An electron in a spherical shell with a metal core and a Robin wall: local-energy bounds

In effective atomic units, H = −½∇² − 1/(r² − 4) acts in the 3D continuum region 2 < r < 8, with ψ = 0 at r = 2 and ∂ψ/∂r = −0.25ψ at r = 8. The potential is the attraction to the electron's image in a grounded metal core. Bound E, the lowest level with ℓ = 0, from both sides. Levels are counted within that sector.

Bounds are rounded outwards (lower ones down, upper ones up). Gaps come from the printed numbers.

Put r = 2 + 6x and write the radial function as f(x)/r. On 0 < x < 1,
  Hf = [−(2x + 3x²)f″ − 6f]/(144x + 216x²).
The boundary conditions are f(0) = 0 and f′(1) = −(3/4)f(1). If f > 0 inside, E lies between the extremes of the local energy e = Hf/f (Barta). For e to stay finite, f needs f″(0) = −3f′(0).

For f = a₀ + a₁x + a₂x² + a₃x³ that means a₀ = 0, 3a₁ + 2a₂ = 0 and 3a₀ + 7a₁ + 11a₂ + 15a₃ = 0, so f = 30x − 45x² + 19x³ = x(30 − 45x + 19x²). Then e = (13 − 19x)/(180 − 291x² + 171x³), which is least at x = 1 and greatest at x = 0, so −0.1 ≤ E ≤ 13/180.

Degree 4 allows:
  f = x(18 − 27x + 19x² − 6x³) = 18x − 27x² + 19x³ − 6x⁴,
  f′ = 18 − 54x + 57x² − 24x³,
  f″ = −54 + 114x − 72x²,
  (144x + 216x²)·Hf = 96x² − 312x³ + 252x⁴,
  e = (8 − 26x + 21x²)/(216 − 258x² + 270x³ − 108x⁴).
Expand both polynomials in x^j(1 − x)^(4 − j):
j | numerator | denominator | ratio
0 | 8 | 216 | 0.0370
1 | 6 | 864 | 0.0069
2 | −9 | 1038 | −0.0087
3 | −4 | 618 | −0.0065
4 | 3 | 120 | 0.0250
The denominators are positive, so f has no other zero and e is a weighted mean of the ratios. Rows 2 and 0, rounded outwards, prove −0.0087 ≤ E ≤ 0.0371.

Degree 6 does better:
  f = x(18 − 27x + 25x² − 21x³ + 12x⁴ − 3x⁵) = 18x − 27x² + 25x³ − 21x⁴ + 12x⁵ − 3x⁶,
  f′ = 18 − 54x + 75x² − 84x³ + 60x⁴ − 18x⁵,
  f″ = −54 + 150x − 252x² + 240x³ − 90x⁴,
  (144x + 216x²)·Hf = 24x² − 96x³ + 402x⁴ − 612x⁵ + 288x⁶,
  e = (4 − 16x + 67x² − 102x³ + 48x⁴)/(432 − 372x² + 396x³ − 468x⁴ + 360x⁵ − 108x⁶).
Expand both polynomials in x^j(1 − x)^(6 − j):
j | numerator | denominator | ratio
0 | 4 | 432 | 0.0093
1 | 8 | 2592 | 0.0031
2 | 47 | 6108 | 0.0077
3 | 86 | 7548 | 0.0114
4 | 44 | 4968 | 0.0089
5 | 2 | 1716 | 0.0012
6 | 1 | 240 | 0.0042
Rows 5 and 3, rounded outwards, prove 0.0011 ≤ E ≤ 0.0114. Subdivision sharpens that to 0.0035 ≤ E ≤ 0.0093, with e least near x = 0.94.

The next level in the sector is Δ ≈ 0.239 higher. Polynomials fitted to flatten e about a numerical solution's energy, checked exactly, give:
degree | lower | upper | gap/Δ | seconds
5 | 0.001 | 0.013 | 0.050 | 0.007
7 | 0.00613 | 0.00681 | 0.0028 | 0.01
9 | 0.006437 | 0.006475 | 1.6e-4 | 0.01
11 | 0.0064541 | 0.0064562 | 8.8e-6 | 0.02
14 | 0.006455136 | 0.006455161 | 1.0e-7 | 0.03

At E ≈ 0.006455 the eigenfunction's series begins x − 1.5x² + 1.42x³ − 1.42x⁴ + 1.51x⁵, and f/18 begins x − 1.5x² + 1.39x³ − 1.17x⁴ + 0.667x⁵. The printed f of degree 6 has ⟨r⟩ ≈ 5.669, against 5.682 for the eigenfunction (both uncertified). Its bounds are 0.024 Δ apart, while its mean energy is only 2.8e-5 Δ above E (from unrounded values).

The sector's lowest level of H + gr² is concave in g, with slope ⟨r²⟩. Local-energy bounds put it above 0.009861 at g = 0.0001, above 0.003029 at g = −0.0001 and below 0.006456 at g = 0. The two chords give 34.05 ≤ ⟨r²⟩ ≤ 34.27.